A moment bootstrap for the extended Hubbard model on the tetramerized chain at n = 1

Spin-½ electrons move on an infinite one-dimensional lattice with sites A, B, C and D in each cell. Each cell's bonds, with the far end's cell offset in brackets, are of three types:
  α (in tetramers): A–B, C–D, with t = 1, V = 2
  β (in tetramers): B–C, with t = 1, V = 2
  γ (between tetramers): D–A(1), with t = 0.5, V = 1
Each site has two bonds.

  H = Σ_bonds [−t T_ij + V q_i q_j] + Σ_sites (U/2) q_i²,

with T_ij = Σ_σ (c†_iσ c_jσ + h.c.) and q_i = n_i − 1. Here U = 2. There is n = 1 electron per site, and e is the ground-state energy per site. Which families of operators raise the lower bound on e most?

Bounds on e are rounded outwards (lower ones down, upper ones up). Gaps and percentages come from the rounded bounds.

For any operators O_a, the matrix ⟨O_a† O_b⟩ is positive semidefinite. The expectation values (moments) of a ground state averaged over the symmetries of H, particle–hole included, obey this. So the least energy of all symmetric moments that do, and that have the given density, is a lower bound, which a sum of squares certifies. Sites are named by position, so B1 is site B of cell 1. The equations of motion
  [c↑(A1), H] = −0.5 c↑(D0) + 2(n↓(A1) − ½) c↑(A1) − c↑(B1) + q(D0) c↑(A1) + 2 q(B1) c↑(A1),
  [c↑(B0), H] = −[c↑(A0) + c↑(C0)] + 2(n↓(B0) − ½) c↑(B0) + 2 [q(A0) + q(C0)] c↑(B0)
suggest which O to try.

Positive density matrices on single bonds, kept throughout, give e ≥ −2.1648. At that optimum the amplitudes g = ⟨c†_i↑ c_j↑⟩ around site A have Σg² = 2 × 0.489² ≈ 0.478, above Pauli's limit ⟨n↑⟩(1 − ⟨n↑⟩) = 0.500 × 0.500 ≈ 0.250. Operators are taken from windows: those of radius 0 to 5, counted in bonds, around the sites D0 A1 hold 2, 4, 6, 8, 10 and 12 sites. Taking as O every c_i and c†_i in the largest window gives −1.7935. That optimum has Σg² = 0.332² + 0.286² ≈ 0.192. The site is empty, spin up, spin down or doubly occupied with probabilities 0.437, 0.063, 0.063 and 0.437, for which Cauchy–Schwarz allows 0.063(√0.437 + √0.437)² ≈ 0.110, so no state has these moments. Adding b_iσ = (2n_i,−σ − 1)c_iσ gives −1.6051. With windows of radius 0, 1, 2, 3 and 5 this bound is −2.1648, −1.9511, −1.6364, −1.6120 and −1.6051.

Upper bounds come from trial states. Uncorrelated sites, filled at random so as to minimize just the on-site terms, have energy 0. A Hartree–Fock state (densities that differ by up to 1.50 on equivalent sites) gives e ≤ −1.2054. Matrix-product states of bond dimension 16 and 40 give e ≤ −1.2221 and −1.2222. A gap is the distance from a lower bound to −1.2222, relative to the energy 1.2222 gained over the uncorrelated sites.

Each round now tries every remaining family and keeps the best. One-site operators fill the window of radius 4, and the others that of radius 3, which has 7 bonds. Here a pair i, j is a bond; a triple i, j, k is any three connected sites; l is two bonds from i; S is the spin. Adjoints and all spin components are included. The 4-site ρ is the density matrix of the sites B0 C0 D0 A1. A ground state also has ⟨[H, O]⟩ = 0, which is tried for number-conserving O of low degree whose equation needs no new moments. Each entry is the rise of the rounded lower bound, in percent of the distance 0.3829 from −1.6051 to the upper bound, and 0 stands for anything under 0.05.
family | new moments at first | round 1 | round 2 | round 3 | round 4 | round 5 | round 6
{n_i, n_i², S_i, c†_i c_j} | 112 | 81.8 | kept | kept | kept | kept | kept
{c_i c_i, c_i c_j} | 38 | 0 | 0.1 | 0 | 0 | 0 | 0
q_i c_j | 74 | 72.1 | 0.1 | 0.3 | 1.1 | kept | kept
S_i c_j | 92 | 15.1 | 0 | 0.1 | 0.1 | 0.8 | 0.9
c†_i c_j c_j | 72 | 8.2 | 0 | 0.1 | 0 | 0.4 | 0.6
S_i S_j | 31 | 0 | 0.5 | 0.3 | 0.1 | 0 | 0
{c†_i b_j, b†_i b_j} | 180 | 0 | 3.7 | kept | kept | kept | kept
S_i b_j | 92 | 15.2 | 0 | 0 | 0 | 0.2 | 0.1
c†_i c_j c_k | 280 | 10.3 | 0.4 | 0.4 | 0.2 | 1.5 | kept
q_i c_l | 70 | 0.7 | 1.7 | 0.8 | 0.7 | 0.3 | 0.4
S_i c_l | 90 | 1.0 | 0 | 0 | 0 | 0.3 | 0.5
S_i S_l | 29 | 0 | 0 | 0.3 | 0.2 | 0 | 0
4-site ρ | 456 | 74.8 | 3.4 | 2.9 | kept | kept | kept
⟨[H, O]⟩ = 0 | 0 | no equations | no equations | 0.3 | 0.1 | 0.1 | 0.2
Once {n_i, n_i², S_i, c†_i c_j} is in, the gain from {c†_i b_j, b†_i b_j} grows from 0% to 3.7%. Once q_i c_j is in, the gain from c†_i c_j c_k grows from 0.2% to 1.5%. Most of what q_i c_j offered in round 1 is also supplied by {n_i, n_i², S_i, c†_i c_j}. Most of what 4-site ρ offered in round 1 is also supplied by {n_i, n_i², S_i, c†_i c_j}.

In the ladder each row adds to those above it. The last columns are some uncertified means at one optimum. Sums and limits use their unrounded values.
added | moments | largest matrix | seconds for this solve alone | lower bound | gap | T_ij on α | q_i q_j on α | T_ij on β | q_i q_j on β | T_ij on γ | Σg² | its Cauchy–Schwarz limit
bonds only | 20 | 4 | <0.1 | −2.1648 | 77% | 1.956 | −0.605 | 1.956 | −0.605 | 1.956 | 0.478 | 0.239
c_i | 32 | 12 | <0.1 | −1.7935 | 47% | 1.326 | −0.874 | 1.326 | −0.874 | 1.144 | 0.192 | 0.110
b_i | 62 | 24 | <0.1 | −1.6051 | 31% | 1.528 | −0.676 | 0.954 | −0.676 | 0.763 | 0.182 | 0.219
{n_i, n_i², S_i, c†_i c_j} | 174 | 35 | <0.1 | −1.2919 | 5.7% | 1.276 | −0.657 | 0.858 | −0.577 | 0.750 | 0.137 | 0.202
{c†_i b_j, b†_i b_j} | 514 | 77 | 0.3 | −1.2777 | 4.5% | 1.314 | −0.641 | 0.832 | −0.540 | 0.704 | 0.139 | 0.207
4-site ρ | 877 | 77 | 0.7 | −1.2667 | 3.6% | 1.335 | −0.642 | 0.801 | −0.519 | 0.678 | 0.140 | 0.203
q_i c_j | 933 | 77 | 0.8 | −1.2624 | 3.3% | 1.305 | −0.648 | 0.811 | −0.532 | 0.660 | 0.134 | 0.200
c†_i c_j c_k | 1228 | 77 | 1 | −1.2567 | 2.8% | 1.325 | −0.651 | 0.783 | −0.524 | 0.599 | 0.132 | 0.200
S_i c_j | 1416 | 88 | 2 | −1.2531 | 2.5% | 1.324 | −0.650 | 0.779 | −0.525 | 0.590 | 0.131 | 0.200
A spin with two neighbours has Σ_j S_i·S_j ≥ −1. In the row 'c_i', site A holds a spin with probability 0.126, which allows −0.126, yet the sum is −0.178. The later rows respect this to 0.01 at that site.

From the bound −1.2531 after round 6, leaving out c_i costs 0.0113; q_i c_j costs 0.0093; c†_i c_j c_k costs 0.0061; 4-site ρ costs 0.0047; S_i c_j costs 0.0036; {n_i, n_i², S_i, c†_i c_j} costs 0.0021; b_i costs 0.0010; {c†_i b_j, b†_i b_j} costs 0.0008.

The gap 0.0309 of the best bound splits among the terms of H by the difference of their uncertified means:
term | coefficient per site | mean in the bound | in the best trial state | part of the gap
q_i² on A and D | 0.5 | 0.7244 | 0.7335 | 0.0046
q_i² on B and C | 0.5 | 0.7126 | 0.7156 | 0.0015
T_ij on α bonds | −0.5 | 1.3243 | 1.3022 | 0.0111
q_i q_j on α bonds | 1 | −0.6505 | −0.6627 | −0.0122
T_ij on β bonds | −0.25 | 0.7792 | 0.7341 | 0.0113
q_i q_j on β bonds | 0.5 | −0.5253 | −0.5262 | −0.0005
T_ij on γ bonds | −0.125 | 0.5895 | 0.4876 | 0.0127
q_i q_j on γ bonds | 0.25 | −0.5112 | −0.5020 | 0.0023
These approximate parts add up to 0.0308.

Result: −1.2531 ≤ e ≤ −1.2222, a gap of 2.5%. The best mean-field energy found, −1.2054, is too high by 0.0168 to 0.0477.